SU(4) electrons at fillings 1/3, 9/10 and 5/2 of graphene's N = 1 Landau level, above a metal gate

Electrons with four degenerate flavours on the infinite plane are confined to graphene's N = 1 Landau level, with ν particles per flux quantum. Lengths are in magnetic lengths ℓ, and energies in e²/ℓ. A metal plane at distance 5 gives each charge an opposite image. The pair potential is v(r) = 1/r − 1/√(r² + 100), with transform v̂(k) = 2π(1 − exp(−10k))/k. The level's form factor is F = 1 − (1/4)x, with x = k². We bound ε, the least interaction energy per particle less the uniform mean field, over all flavour states, in this projected model.

Bounds are rounded outwards: lower ones and their terms down, and upper ones (the trial states' energies) up. Gaps and percentages come from the printed numbers.

The guiding centres Rⱼ have a structure factor s = ⟨|Σⱼ exp(ik·Rⱼ)|²⟩/N ≥ 0, averaged over angles and without the mean density's peak. Write x = k² and [f] = ∫s f exp(−x/2) dx. A particle has on average aₘ = 2ν − 2(−1)ᵐ + [Lₘ] ≥ 0 partners of relative angular momentum m, with Laguerre's Lₘ(x). Swapping a pair's flavours gives −(−1)ᵐ, so the SU(4) generators' structure factor, also nonnegative, has moments [Lₘ]′ = 15/2 − (5/4)aₘ for even m and −15/2 + (3/4)aₘ for odd m. Pairs of holes can't be negative in number either, so aₘ ≥ 20 − 40/ν for odd m and 12 − 24/ν for even m. With U = (1 − (1/4)x)² v̂/(4π), ε = ε₀ + [U]/2, where ε₀ = −½∫U exp(−x/2) dx = −0.38178, rounded down. Since s ≥ 0, any W ≤ U has [W] ≤ [U], and any Y ≥ 0 has [Y] ≥ 0. A certificate is a W whose moment the constraints bound from below. Interval arithmetic proves each inequality for all x > 0.

ν = 1/3.
W = 0.2215L₀ + 0.0955L₁ + 0.0405L₂ + 0.0058L₃ = 0.3633 − 0.1939x + 0.0579x²/2 − 0.0058x³/6 ≤ U

x | 0.5 | 1 | 2.5 | 4 | 7 | 9.5 | 15
U | 0.5409 | 0.2812 | 0.0445 | 0 | 0.1063 | 0.3067 | 0.9763
W | 0.2735 | 0.1974 | 0.0444 | −0.0110 | 0.0930 | 0.3052 | 0.7061

So [W] = 0.3214 − 0.7266ν + 0.2215a₀ + 0.0955a₁ + 0.0405a₂ + 0.0058a₃, and ε ≥ −0.3818 + 0.0396 = −0.3422.

ν = 9/10. No short certificate was found that gains much.

ν = 5/2. No short certificate was found that gains much.

Upper bounds come from Hartree–Fock states with full flavours and one partly filled. Uniform occupation f of a flavour gives its particles fε₀. One crystal that converged poorly, and one with nearly the same aₘ as another, are left out.

State | ν = 1/3 | ν = 9/10 | ν = 5/2
uniform occupation | −0.127 | −0.3436 | −0.3436
stripes | −0.267 (period 4.3) | −0.3562 (period 6.5) | −0.3659 (period 4.1)
triangular Wigner crystal | −0.297 | −0.3598 (of holes) | −0.3680
triangular crystal of 2-particle bubbles | −0.252 | – | −0.3661
triangular crystal of 3-particle bubbles | – | – | −0.3625

Optimized lower bounds follow, first from the pair constraints up to a given m, and last with one group of them left out.

Constraints | ν = 1/3 | ν = 9/10 | ν = 5/2 | Time
s ≥ 0 alone | −0.382 | −0.3818 | −0.3818 | –
m ≤ 1 | −0.370 | −0.3818 | −0.3818 | 0.03 s
m ≤ 3 | −0.343 | −0.3818 | −0.3818 | 0.05 s
m ≤ 5 | −0.343 | −0.3818 | −0.3818 | 0.05 s
m ≤ 7 | −0.343 | −0.3818 | −0.3818 | 0.08 s
m ≤ 11 | −0.342 | −0.3818 | −0.3818 | 0.1 s
m ≤ 15 | −0.342 | −0.3818 | −0.3818 | 0.2 s
m ≤ 19 | −0.342 | −0.3818 | −0.3818 | 0.2 s
m ≤ 19 without aₘ ≥ 0 | −0.382 | −0.3818 | −0.3818 | –
m ≤ 19 without the flavour channel | −0.342 | −0.3818 | −0.3818 | –
m ≤ 19 without hole pairs | – | – | −0.3818 | –

With gaps relative to the best trial energy:
At ν = 1/3, −0.342 ≤ ε ≤ −0.297 (15%); at maximal polarization, the pair constraints of the one partly filled flavour give ε ≥ −0.340.
At ν = 9/10, −0.3818 ≤ ε ≤ −0.3598 (6.1%); at maximal polarization, the pair constraints of the one partly filled flavour give ε ≥ −0.3604.
At ν = 5/2, −0.3818 ≤ ε ≤ −0.3680 (3.8%); at maximal polarization, the pair constraints of the one partly filled flavour give ε ≥ −0.3809.

The first amplitudes at the relaxations' optima are uncertified, and 0 means under 0.0005. They're left out for ν = 9/10 and ν = 5/2.

m | 0 | 1 | 2 | 3 | 4 | 5 | 6 | 7
pseudopotential Vₘ | 0.609 | 0.396 | 0.282 | 0.201 | 0.161 | 0.135 | 0.117 | 0.103
ν = 1/3: aₘ with pair constraints | 0 | 0 | 0 | 0 | 0.49 | 5.36 | 0.12 | 0
in the best trial state | 0 | 0.28 | 0 | 1.40 | 0 | 2.08 | 0 | 1.52